Three electrons on a sphere around a monopole

Three electrons move on a continuous sphere of radius R = 2 bohr, pierced evenly by one flux quantum (all Landau levels, no Zeeman term). In units of R and ħ²/mR², and with kinetic momenta π, H = Σ½πᵢ² + ΣV over three pairs, with V = 2/r along the chord r. E is the lowest level with S = 1/2, L = 1/2.

Bounds are rounded outwards (lower ones down, upper ones up). Gaps come from the printed numbers.

Shells l = 1/2, 3/2, 5/2, 7/2, … have energies 0.25, 1.75, 4.25, 7.75, … This symmetry first occurs in the configuration (1/2)³, and has 1, 1, 2, 1, 2, 2, 2, … multiplets at kinetic energies 0.75, 2.25, 3.75, 5.25, 6.25, 7.75, 8.75, … So r ≤ 2 gives E ≥ 0.75 + 3 × 1 = 3.75.

In Legendre polynomials 1/r = ΣPₖ and r = 4/3 − (4/5)P₁ − (4/21)P₂ − … By exchange symmetry and angular momentum J, that state and the first of some other symmetries have these numbers of pairs.
pair | J | ⟨1/r⟩ = ⟨P₀⟩ + ⟨P₁⟩ + … | ⟨r⟩ | S = 1/2, L = 1/2 | S = 3/2, L = 3/2 | S = 1/2, L = 5/2
(1/2)², antisymmetric | 0 | 1 − 1/3 = 2/3 | 8/5 | 3/2 | 1 | 0
(1/2)², symmetric | 1 | 1 + 1/9 = 10/9 | 56/45 | 3/2 | 0 | 1
(1/2)(3/2), antisymmetric | 1 | 1 + 0 − 1/5 = 4/5 | 48/35 | 0 | 3/4 | 0
(1/2)(3/2), antisymmetric | 2 | 1 − 4/15 − 1/25 = 52/75 | 272/175 | 0 | 5/4 | 3/2
(1/2)(3/2), symmetric | 2 | 1 + 2/5 + 1/25 = 36/25 | 176/175 | 0 | 0 | 1/2
For S = 1/2, L = 1/2, first order is 0.75 + 2 × (1.0000 + 1.6667), so E ≤ 6.084. Bazley's V ≥ Π(ΠV⁻¹Π)⁻¹Π, with Π projecting on this configuration, puts 1/⟨r⟩ for ⟨1/r⟩, giving 0.75 + 2 × (0.9375 + 1.2054) ≈ 5.036, but the untouched levels start at 2.25, so only that much is proved.

Projecting V + c on all products under a kinetic cut leaves the others above cut − 3c. For example 1/(V + 9.6) ≈ 0.0878 − 0.0114P₁ − 0.00869P₂ − 0.00691P₃ − … Against Rayleigh–Ritz there, relative to the Coulomb shift 4.63:
cut | multiplets | c | lower | upper | gap | time
3.75 | 2 | 0 | 3.750 | 5.795 | 44% | 10 ms
7.75 | 7 | 0.7 | 5.312 | 5.428 | 2.5% | 50 ms
12.75 | 16 | 2.4 | 5.345 | 5.392 | 1.0% | 50 ms
20.75 | 33 | 5.1 | 5.356 | 5.384 | 0.60% | 0.28 s
34.25 | 69 | 9.6 | 5.363 | 5.381 | 0.39% | 1.8 s
At the last cut c = 0 would give 5.352. Altogether 5.363 ≤ E ≤ 5.381. In the trial state's main configurations, the projected (and trial) state has weight 0.867 (0.858) in (1/2)³, 0.068 (0.072) in (1/2)²(3/2), 0.053 (0.057) in (1/2)(3/2)², 0.006 (0.007) in (1/2)(3/2)(5/2) and 0.002 (0.002) in (1/2)(5/2)², and its pairs average P₁ ≈ −0.251 (−0.253), P₂ ≈ −0.038 (−0.040) and P₃ ≈ 0.004 (0.004).

The same method encloses those other symmetries' lowest levels.
symmetry | first in | first order | lowest level | against E
S = 3/2, L = 3/2 | (1/2)²(3/2) | 2.25 + 2 × (0.6667 + 0.6000 + 0.8667) ≈ 6.517 | [6.4066, 6.4081] | 1.0256 to 1.0451 above
S = 1/2, L = 5/2 | (1/2)²(3/2) | 2.25 + 2 × (1.1111 + 1.0400 + 0.7200) ≈ 7.992 | [7.070, 7.097] | 1.689 to 1.734 above